A moment bootstrap for the Hubbard model on the strained honeycomb lattice at n = 1

Spin-½ electrons move on an infinite two-dimensional lattice with sites A and B in each cell. Each cell's bonds, with the far end's cell offset in brackets, are of two types:
  α (zigzag chains): B–A(1,0), B–A(0,1), with t = 1
  β (between chains): A–B, with t = 1.5
Each site has three bonds.

  H = −Σ_bonds t T_ij + Σ_sites (U/2) q_i²,

with T_ij = Σ_σ (c†_iσ c_jσ + h.c.) and q_i = n_i − 1. Here U = 8. There is n = 1 electron per site, and e is the ground-state energy per site. Which families of operators raise the lower bound on e most?

Bounds on e are rounded outwards (lower ones down, upper ones up). Gaps and percentages come from the rounded bounds.

For any operators O_a, the matrix ⟨O_a† O_b⟩ is positive semidefinite. The expectation values (moments) of a ground state averaged over the symmetries of H, particle–hole included, obey this. So the least energy of all symmetric moments that do, and that have the given density, is a lower bound, which a sum of squares certifies. Sites are named by position, so B10 is site B of cell (1,0). The equation of motion
  [c↑(A11), H] = −[c↑(B01) + c↑(B10)] + 8(n↓(A11) − ½) c↑(A11) − 1.5 c↑(B11)
suggests which O to try.

Positive density matrices on single bonds, kept throughout, give e ≥ −2.0312. At that optimum the amplitudes g = ⟨c†_i↑ c_j↑⟩ around a site have Σg² = 3 × 0.434² ≈ 0.565, above Pauli's limit ⟨n↑⟩(1 − ⟨n↑⟩) = 0.500 × 0.500 ≈ 0.250. Operators are taken from windows: those of radius 0 to 5, counted in bonds, around the site A00 hold 1, 4, 10, 19, 31 and 46 sites. Taking as O every c_i and c†_i in the largest window gives −1.5445. That optimum has Σg² = 3 × 0.2636² ≈ 0.208. The site is empty, spin up, spin down or doubly occupied with probabilities 0.03755, 0.46245, 0.46245 and 0.03755, for which Cauchy–Schwarz allows 0.46245(√0.03755 + √0.03755)² ≈ 0.069, so no state has these moments. Adding b_iσ = (2n_i,−σ − 1)c_iσ gives −0.8174. With windows of radius 0, 1, 2, 3 and 5 this bound is −2.0312, −0.8723, −0.8283, −0.8191 and −0.8174.

Upper bounds come from trial states. Uncorrelated sites, filled at random so as to minimize just the on-site terms, have energy 0. A Hartree–Fock state (local spins up to 0.44, hardly any net spin) gives e ≤ −0.5111. Separate strips holding 11/12 of the bonds, in matrix-product states of bond dimension 120, give e ≤ −0.6207. A gap is the distance from a lower bound to −0.6207, relative to the energy 0.6207 gained over the uncorrelated sites.

Each round now tries every remaining family and keeps the best. One-site operators fill the window of radius 3, and the others that of radius 2, which has 9 bonds. Here a pair i, j is a bond; a triple i, j, k is any three connected sites; l is two bonds from i; S is the spin. Adjoints and all spin components are included. The 4-site ρ is the density matrix of the sites A00 B00 A01 B01. A ground state also has ⟨[H, O]⟩ = 0, which is tried for number-conserving O of low degree whose equation needs no new moments. Trials above a size limit were skipped. Each entry is the rise of the rounded lower bound, in percent of the distance 0.1967 from −0.8174 to the upper bound, and 0 stands for anything under 0.05.
family | new moments at first | round 1 | round 2 | round 3 | round 4 | round 5
{n_i, n_i², S_i, c†_i c_j} | 154 | 0 | 0 | 0 | 0.2 | 0.2
{c_i c_i, c_i c_j} | 52 | 0 | 0 | 0 | 0 | 0
q_i c_j | 136 | 15.7 | 0.5 | 0.5 | 0.4 | kept
S_i c_j | 158 | 48.1 | kept | kept | kept | kept
c†_i c_j c_j | 135 | 3.2 | 0.3 | 0.5 | 0.3 | 0.4
S_i S_j | 40 | 0 | 0 | 0 | 0 | 0
{c†_i b_j, b†_i b_j} | 223 | 0 | 0 | 0 | 0 | 0
S_i b_j | 158 | 31.0 | 11.4 | kept | kept | kept
c†_i c_j c_k | 761 | 9.9 | 4.2 | not tried | not tried | not tried
q_i q_j c_k | 488 | 0 | 0 | 0 | not tried | not tried
S_i c_l | 304 | 14.3 | 7.2 | 7.7 | kept | kept
4-site ρ | 264 | 0 | 0.4 | 0.8 | 0.3 | 0.5
⟨[H, O]⟩ = 0 | 0 | 0 | 0.3 | 0.2 | 0 | 0
Most of what q_i c_j offered in round 1 is also supplied by S_i c_j.

In the ladder each row adds to those above it. The last columns are some uncertified means at one optimum. Sums and limits use their unrounded values.
added | moments | largest matrix | seconds for this solve alone | lower bound | gap | q_i² | T_ij on α | T_ij on β | S_i·S_j on α | S_i·S_j on β | Σg² | its Cauchy–Schwarz limit
bonds only | 13 | 4 | <0.1 | −2.0312 | 227% | 0.252 | 1.737 | 1.737 | −0.561 | −0.561 | 0.565 | 0.188
c_i | 51 | 46 | <0.1 | −1.5445 | 149% | 0.075 | 1.054 | 1.054 | −0.694 | −0.694 | 0.208 | 0.069
b_i | 136 | 92 | 0.1 | −0.8174 | 32% | 0.131 | 0.610 | 0.978 | −0.417 | −0.542 | 0.106 | 0.114
S_i c_j | 294 | 110 | 0.2 | −0.7228 | 16% | 0.142 | 0.533 | 1.012 | −0.221 | −0.470 | 0.099 | 0.122
S_i b_j | 515 | 128 | 0.6 | −0.7003 | 13% | 0.146 | 0.515 | 1.027 | −0.210 | −0.483 | 0.099 | 0.125
S_i c_l | 1021 | 158 | 2 | −0.6851 | 10% | 0.143 | 0.483 | 1.033 | −0.190 | −0.498 | 0.096 | 0.123
q_i c_j | 1277 | 176 | 2 | −0.6844 | 10% | 0.143 | 0.483 | 1.033 | −0.190 | −0.497 | 0.096 | 0.123
4-site ρ | 1490 | 176 | 4 | −0.6835 | 10% | 0.143 | 0.484 | 1.030 | −0.190 | −0.494 | 0.096 | 0.123
A spin with three neighbours has Σ_j S_i·S_j ≥ −1.25. In the row 'b_i', a site holds a spin with probability 0.869, which allows −1.086, yet the sum is −1.376. The later rows respect this to 0.01.

From the bound −0.6835 after round 5, leaving out c_i costs 0.0925; b_i costs 0.0783; S_i b_j costs 0.0227; S_i c_l costs 0.0142; S_i c_j costs 0.0134; q_i c_j costs 0.0011; 4-site ρ costs 0.0009.

The gap 0.0628 of the best bound splits among the terms of H by the difference of their uncertified means:
term | coefficient per site | mean in the bound | in the best trial state | part of the gap
q_i² | 4 | 0.1433 | 0.1261 | −0.069
T_ij on α bonds | −1 | 0.4844 | 0.2596 | 0.225
T_ij on β bonds | −0.75 | 1.0299 | 1.1542 | −0.093

Result: −0.6835 ≤ e ≤ −0.6207, a gap of 10%. The best mean-field energy found, −0.5111, is too high by 0.1096 to 0.1724.